A strict-correlation bound on the ground state of six electrons hopping on 12 sites of a square lattice

A finite lattice model has six spin-polarized electrons, at most one per site. The sites are A (0,0), B (1,0), C (2,0), D (0,1), E (1,1), F (2,1), G (0,2), H (1,2), J (2,2), K (0,3), L (1,3), M (0,4):

  A B C
  D E F
  G H J
  K L
  M

The softened Coulomb pair energy 200/√(r² + 2) is rounded to w = 115, 100, 82, 76, 63, 60, 58, 52, 47, 46, 43 at squared distances r² = 1, 2, 4, 5, 8, 9, 10, 13, 16, 17, 20. A trap 6r² around H gives the rounded site energies v = A 30, B 24, C 30, D 12, E 6, F 12, G 6, H 0, J 6, K 12, L 6, M 30. With n_i counting the particles on site i, the Hamiltonian is Ĥ = T + Σ v_i n_i + W, where W is the total repulsion and T hops with amplitude −t = −15 along the bonds AB, AD, BC, BE, CF, DE, DG, EF, EH, FJ, GH, GK, HJ, HL, KL, KM. E₀ is its lowest eigenvalue.

Bounds are rounded outwards (lower ones down, upper ones up). Gaps come from the printed numbers.

The pair energies are
    B   C   D   E   F   G   H   J   K   L   M
A 115  82 115 100  76  82  76  63  60  58  47
B     115 100 115 100  76  82  76  58  60  46
C          76 100 115  63  76  82  52  58  43
D             115  82 115 100  76  82  76  60
E                 115 100 115 100  76  82  58
F                      76 100 115  63  76  52
G                         115  82 115 100  82
H                             115 100 115  76
J                                  76 100  63
K                                     115 115
L                                         100

Upper bounds. Without hopping, the best configuration (list of occupied sites) is ACDJKM, with repulsion 1092 and site energy 120, so E₀ ≤ 1212. A trial vector from diagonalizing 924 states gives E₀ ≤ 1146.92, with ⟨n⟩ = A 0.86, B 0.18, C 0.87, D 0.46, E 0.08, F 0.23, G 0.45, H 0.10, J 0.78, K 0.36, L 0.64, M 0.97 (rounding makes them total 5.98). Gaps are relative to the 65.08 that hopping gains.

Lower bounds. For any potential u, Ĥ = (T + Σ (v_i + u_i) n_i) + (W − Σ u_i n_i). The first part describes free fermions, and is at least the sum of its lowest filled levels, which are rounded down here. The second is classical, and is at least its minimum over the 924 configurations.
1. Take u = 0. The filled levels sum to −36.63 − 16.94 − 9.84 + 1.08 + 4.07 + 15.19 = −43.07. The classical minimum is 1092, at ACDJKM. So E₀ ≥ 1048.93 (gap 151%).
2. Take u = −v, which leaves bare hopping. The filled levels sum to −44.40 − 29.90 − 21.85 − 15.00 − 5.80 + 0.00 = −116.95. The classical minimum is 1092 + 120 = 1212, at ACDJKM. So E₀ ≥ 1095.05 (gap 80%).
3. Take the mean field of the trial occupations, Σ_{j≠i} w_ij ⟨n_j⟩, rounded and shifted: u = (39, 154, 29, 139, 215, 157, 149, 220, 80, 143, 114, 0). The filled levels sum to 28.16 + 54.59 + 64.62 + 81.77 + 111.61 + 134.59 = 475.34. The classical minimum is 1406 − 1038 = 368, at BEFGHK. So E₀ ≥ 843.34 (gap 466%).
4. Maximize over u, which is Kohn–Sham theory with the strictly correlated functional, and round: u = (36, 64, 29, 86, 111, 73, 92, 120, 68, 72, 79, 0). The filled levels sum to 25.56 + 41.55 + 55.43 + 59.48 + 68.09 + 84.19 = 334.30. The classical minimum is 1166 − 365 = 801, at ABFHKM (tied with 10 others). So E₀ ≥ 1135.30 (gap 18%).

Before u is rounded, mixtures of the free ground states and of the classical minima share one density, A 0.79, B 0.25, C 0.82, D 0.40, E 0.11, F 0.34, G 0.44, H 0.13, J 0.72, K 0.41, L 0.62, M 0.97 (uncertified). The determinant of the filled levels is itself a trial state, with energy at most 1151.8. The gap of 11.62 has two sources: the trial vector lies 3.05 above step 4's sum of levels and 8.57 above its classical minimum. Eight of the vector's likeliest configurations are
configuration | repulsion W | Σu | W − Σu above its minimum | probability
ACGJLM | 1105 | 304 | 0 | 0.161
ACDJLM | 1099 | 298 | 0 | 0.140
ACDJKM | 1092 | 291 | 0 | 0.099
ACGJKM | 1107 | 297 | 9 | 0.063
ACFGLM | 1110 | 309 | 0 | 0.054
ACDFLM | 1116 | 303 | 12 | 0.029
BCDJLM | 1131 | 326 | 4 | 0.022
ACEJKM | 1117 | 316 | 0 | 0.020

Changing the hopping, with u optimized anew and each gap relative to that hopping's gain:
t | E₀ ≥, with u = 0 | E₀ ≥, best u | E₀ ≤ | gap
2 | 1124.4 | 1206.67 | 1208.53 | 54%
8 | 1095.0 | 1177.98 | 1185.16 | 27%
15 | 1048.9 | 1135.30 | 1146.92 | 18%
20 | 1012.0 | 1101.97 | 1115.94 | 15%
80 | 549.4 | 657.38 | 681.95 | 4.6%
200 | −384.7 | −269.17 | −240.56 | 2.0%